Bazley's bounds for two particles on a sphere, with Rydberg-dressed repulsion

Two spin-½ fermions on the surface of a sphere in ℝ³ have H = −½(∇₁² + ∇₂²) + V, with V = 5/(1 + r⁶) along the chord r, for unit radius. E is the lowest level of symmetry ³D°, whose states are functions of r times (x₁y₂ − x₂y₁)(z₁ + z₂) + (x₁z₂ − x₂z₁)(y₁ + y₂).

Bounds are rounded outwards (lower ones down, upper ones up). Gaps come from the printed numbers.

Write the state as f(r) times the free state with orbital momenta 1 and 2. On f, H = 4 + K + V, and means ⟨…⟩ have the weight r³(4 − r²)² on [0, 2]. Here Krᵏ = ¼k(k + 8) rᵏ − k(k + 2) rᵏ⁻², so Kr² = −8 + 5r². ⟨Krᵏ⟩ = 0 gives ⟨r²⟩ = 8/5, ⟨r⁴⟩ = 16/5, ⟨r⁶⟩ = 256/35, ⟨r⁸⟩ = 128/7 and ⟨r¹⁰⟩ = 1024/21.

K has eigenfunctions f₀ = 1 and f₁ = 1 − (5/8)r², at 0 and 5, and ⟨f₁²⟩ = ⟨1 − (5/4)r² + (25/64)r⁴⟩ = 1 − 2 + 5/4 = 1/4. If P projects on the first n, Schwarz's inequality gives Bazley's V ≥ P(PV⁻¹P)⁻¹P. K plus this smaller operator is an n × n matrix with all other levels untouched, so its levels are lower bounds. V⁻¹ = (1 + r⁶)/5 needs
⟨f₀|1 + r⁶|f₀⟩ = ⟨1 + r⁶⟩ = 1 + 256/35 = 291/35
⟨f₀|1 + r⁶|f₁⟩ = ⟨1 − (5/8)r² + r⁶ − (5/8)r⁸⟩ = 1 − 1 + 256/35 − 80/7 = −144/35
⟨f₁|1 + r⁶|f₁⟩ = ⟨1 − (5/4)r² + (25/64)r⁴ + r⁶ − (5/4)r⁸ + (25/64)r¹⁰⟩ = 1577/420.
Normalized, V⁻¹ ≈ [[1.663, −1.646], [−1.646, 3.004]], which is inverted before rounding.
n = 1 gives the level 5/(291/35) ≈ 0.601 < 5, so E − 4 ≥ 0.601.
For n = 2, inverting and adding K gives [[1.314, 0.720], [0.720, 5.727]], with lowest eigenvalue 3.5205 − √(2.2065² + 0.720²) ≈ 1.199 < 12, so E − 4 ≥ 1.199.

Rayleigh–Ritz in the same functions gives upper bounds. Here are the bounds on E − 4, with gaps relative to V's shift of this level, about 1.33.
n | lower | upper | gap
1 | 0.601 | 1.654 | 79%
2 | 1.199 | 1.336 | 10%
4 | 1.318 | 1.330 | 0.90%
8 | 1.32833 | 1.32850 | 0.013%
16 | 1.328489755 | 1.328489779 | 1.8×10⁻⁶%
32 | 1.32848977849 | 1.32848977850 | 7.5×10⁻¹⁰%
Altogether 5.32848977849 ≤ E ≤ 5.32848977850.